Five electrons on a sphere

Five electrons move on a continuous sphere of radius R = 1.5 bohr. In units of R and ħ²/mR², and with angular momenta l, H = Σ½lᵢ² + ΣV over ten pairs, with V = 1.5/r along the chord r. E is the lowest level of symmetry ²P°.

Bounds are rounded outwards (lower ones down, upper ones up); a tiny safety margin can shift even round values. Gaps come from the printed numbers.

Shells l = 0, 1, 2, 3, … have energies 0, 1, 3, 6, … This symmetry first occurs in the configuration s²p³, and has 1, 1, 4, 3, 1, 7, 8, … multiplets at kinetic energies 3, 5, 6, 7, 8, 9, 10, … So r ≤ 2 gives E ≥ 3 + 10 × 0.75 = 10.5.

In Legendre polynomials 1/r = ΣPₖ and r = 4/3 − (4/5)P₁ − (4/21)P₂ − … By exchange symmetry and angular momentum J, that state and the first of some other symmetries have these numbers of pairs.
pair | J | ⟨1/r⟩ = ⟨P₀⟩ + ⟨P₁⟩ + … | ⟨r⟩ | ²P° | ⁴S° | ²D° | ⁴Pᵉ
s², symmetric | 0 | 1 | 4/3 | 1 | 1 | 1 | 0
sp, antisymmetric | 1 | 1 − 1/3 = 2/3 | 8/5 | 9/2 | 9/2 | 9/2 | 7/2
sp, symmetric | 1 | 1 + 1/3 = 4/3 | 16/15 | 3/2 | 3/2 | 3/2 | 1/2
p², antisymmetric | 1 | 1 + 0 − 1/5 = 4/5 | 48/35 | 3/2 | 3 | 3/2 | 4
p², symmetric | 0 | 1 + 0 + 2/5 = 7/5 | 44/35 | 2/3 | 0 | 0 | 1/3
p², symmetric | 2 | 1 + 0 + 1/25 = 26/25 | 232/175 | 5/6 | 0 | 3/2 | 5/3
For ²P°, first order is 3 + 1.5 × (1.0000 + 3.0000 + 2.0000 + 1.2000 + 0.9333 + 0.8667), so E ≤ 16.501. Bazley's V ≥ Π(ΠV⁻¹Π)⁻¹Π, with Π projecting on this configuration, puts 1/⟨r⟩ for ⟨1/r⟩, giving 3 + 1.5 × (0.7500 + 2.8125 + 1.4063 + 1.0938 + 0.5303 + 0.6286) ≈ 13.832, but the untouched levels start at 5, so only that much is proved.

Projecting V + c on all products under a kinetic cut leaves the others above cut − 10c. For example 1/(V + 0.3) ≈ 0.686 − 0.346P₁ − 0.116P₂ − 0.0571P₃ − … Against Rayleigh–Ritz there, relative to the Coulomb shift 12.5:
cut | multiplets | c | lower | upper | gap | time
6 | 2 | 0 | 6.000 | 16.301 | 82% | 20 ms
7 | 6 | 0 | 7.000 | 16.062 | 72% | 60 ms
10 | 17 | 0 | 10.000 | 15.725 | 46% | 0.15 s
12 | 39 | 0 | 12.000 | 15.602 | 29% | 0.34 s
15 | 81 | 0 | 15.000 | 15.543 | 4.3% | 0.75 s
19 | 163 | 0.3 | 15.206 | 15.504 | 2.4% | 2.5 s
At the last cut c = 0 would give 15.189. Altogether 15.206 ≤ E ≤ 15.504. In the trial state's main configurations, the projected (and trial) state has weight 0.872 (0.806) in s²p³, 0.049 (0.069) in p⁵, 0.032 (0.048) in s²pd², 0.031 (0.048) in sp³d and 0.006 (0.011) in sp²df, and its pairs average P₁ ≈ −0.148 (−0.153), P₂ ≈ −0.035 (−0.049) and P₃ ≈ −0.009 (−0.014).

The same method encloses those other symmetries' lowest levels.
symmetry | first in | first order | lowest level | against E
⁴S° | s²p³ | 3 + 1.5 × (1.0000 + 3.0000 + 2.0000 + 2.4000) ≈ 15.600 | [14.71, 14.97] | 0.236 to 0.794 below
²D° | s²p³ | 3 + 1.5 × (1.0000 + 3.0000 + 2.0000 + 1.2000 + 1.5600) ≈ 16.140 | [14.98, 15.33] | order undecided
⁴Pᵉ | sp⁴ | 4 + 1.5 × (2.3333 + 0.6667 + 3.2000 + 0.4667 + 1.7333) ≈ 16.600 | [15.63, 15.86] | 0.126 to 0.654 above